Quantum bond vibrations in a C₁₉H₁₅⁻ skeleton with one five-membered ring and two six-membered rings

In a Su–Schrieffer–Heeger model without Coulomb terms, 20 π electrons in all, each of spin ½, move on 19 carbon atoms, bonded along 1–2–3–4–5–6–7–8–9–10–11–12–13–14–15–16–17–18–19–15, 5–14, 6–11. The one-electron matrix h has −t on each of the 21 bonds, and each t is the coordinate of its own untruncated oscillator, with the potential (t − 1)²/κ and the quantum ω. In units of an unstrained bond's hopping, κ = 0.4 and ω = 0.2. Enclose the ground energy E, counted from the free oscillators' zero-point energy.

Bounds are rounded outwards (lower ones down, upper ones up), and both terms of a bond's energy are rounded so as to lower it. The tables' gaps come from the printed numbers.

At t = 1, det(x + h) = (x² + x − 1)(x¹⁷ − x¹⁶ − 19x¹⁵ + 18x¹⁴ + 145x¹³ − 129x¹² − 577x¹¹ + 478x¹⁰ + 1297x⁹ − 991x⁸ − 1662x⁷ + 1157x⁶ + 1159x⁵ − 722x⁴ − 387x³ + 209x² + 43x − 18). The occupied Hückel levels are −2.453, −2.114, −1.789, −1.574, −1.346, −1.117, −0.841, −0.638, −0.618, −0.284, which before rounding give −25.547. A Lewis structure that doubles 2–3, 4–5, 6–11, 7–8, 9–10, 12–13, 14–15, 16–17, 18–19, at t = 1.4, gives E ≤ −9·2.4 = −21.6.

At any geometry the electrons' energy is at least −tr|X| + μ, with X = h − μ, and tr|X| ≤ tr(A + XA⁻¹X)/2 for every matrix A > 0. That is quadratic in the t's, so H lies above a set of softened harmonic oscillators. For μ = 0 and a diagonal A, each atom adds −A/2. A bond gains −ct², with c the mean of 1/A on its two atoms, and its ground energy is −c/(1 − κc) + (ω/2)(√(1 − κc) − 1).
A = 1.9, as in McClelland's bound, gives E ≥ −19·0.95 − 21(0.6667 + 0.0112) = −32.2859. Better, take A = 1.4 on the one atom with one bond, 1.8 on the 13 atoms with two bonds and 2.2 on the five atoms with three bonds:
one bond of type 1–2: c = 40/63, 1 − κc = 47/63, energy −0.8511 − 0.0137
nine bonds of type 2–2: c = 5/9, 1 − κc = 7/9, energy −0.7143 − 0.0119
seven bonds of type 2–3: c = 50/99, 1 − κc = 79/99, energy −0.633 − 0.0107
four bonds of type 3–3: c = 5/11, 1 − κc = 9/11, energy −0.5556 − 0.0096
So E ≥ −(1·1.4 + 13·1.8 + 5·2.2)/2 − 1·0.8648 − 9·0.7262 − 7·0.6437 − 4·0.5652 = −32.0673.

From above, relaxing the bonds to t = 1 + κp, with p the bond order, moves the levels to −3.00, −2.62, −2.24, −1.99, −1.68, −1.36, −1.10, −0.82, −0.79, −0.40, at an elastic cost of 3.233. From the unrounded levels, that determinant gives E ≤ −28.765, and mixing in states with one phonon and one electron–hole pair gives E ≤ −28.845 (50 ms). The unrounded levels' HOMO–LUMO gap goes from 0.695 to 0.984. The tables give upper minus lower bound relative to the upper bound's gain over Hückel, here 3.298. The choice A = |X|, with μ at the Fermi level, makes the inequality exact at one geometry. At the relaxed one its diagonal is 1.22, 1.73, 1.59, 1.60, 1.88, 1.94, 1.63, 1.67, 1.68, 1.62, 1.97, 1.60, 1.65, 1.89, 1.92, 1.60, 1.65, 1.65, 1.60. The first two rows are worked above, and each later bound is a separate certificate with a full matrix A.
A | E ≥ | gap
a number | −32.2859 | 104%
by number of bonds | −32.0673 | 98%
|X| with every t ≈ 1.24 | −29.191 | 10%
|X| at the relaxed geometry | −29.120 | 8.3%
optimized (90 ms) | −29.113 | 8.1%

At the relaxed geometry the comparison potential touches the true one and is convex, so for classical nuclei that geometry is the global minimum (to 10⁻⁶ in energy). The optimized A leaves frequencies of 0.74 to 0.90 times ω. Against the determinant it loses 0.348, 1.8% of that in the potential's minimum and 98.2% in zero-point energy, while the phonon admixture gains 0.080. Uncertified:
bonds | Hückel p | relaxed t | mean t in the lower bound
1–2 | 0.87 | 1.36 | 1.35
2–3 | 0.49 | 1.17 | 1.18
3–4 | 0.78 | 1.33 | 1.32
4–5 | 0.48 | 1.18 | 1.18
5–6 | 0.50 | 1.20 | 1.20
5–14, 15–16, 15–19 | 0.58 | 1.24 | 1.23
6–7 | 0.57 | 1.23 | 1.22
6–11 | 0.52 | 1.21 | 1.21
7–8 | 0.71 | 1.29 | 1.29
8–9 | 0.61 | 1.24 | 1.24
9–10 | 0.72 | 1.29 | 1.29
10–11 | 0.56 | 1.22 | 1.22
11–12 | 0.54 | 1.21 | 1.21
12–13 | 0.73 | 1.30 | 1.29
13–14 | 0.57 | 1.22 | 1.22
14–15 | 0.41 | 1.16 | 1.16
16–17, 18–19 | 0.67 | 1.27 | 1.27
17–18 | 0.62 | 1.25 | 1.24

one change | range of relaxed t | E ≥, relaxed A | E ≥, optimized A | E ≤ | gap
ω = 0.03 | as above | −28.819 | −28.819 | −28.778 | 1.3%
ω = 0.3 | as above | −29.298 | −29.282 | −28.880 | 12%
ω = 0.5 | as above | −29.652 | −29.612 | −28.941 | 20%
ω = 1 | as above | −30.539 | −30.399 | −29.064 | 38%
κ = 0.1 | 1.04 to 1.09 | −26.449 | −26.448 | −26.372 | 9.2%
κ = 0.2 | 1.08 to 1.18 | −27.344 | −27.341 | −27.197 | 8.7%
κ = 0.3 | 1.12 to 1.27 | −28.234 | −28.229 | −28.021 | 8.4%
κ = 1.2 | 1.40 to 2.13 | −36.122 | −36.095 | −35.455 | 6.5%
κ = 1.5 | 1.46 to 2.42 | −38.733 | −38.696 | −37.948 | 6.0%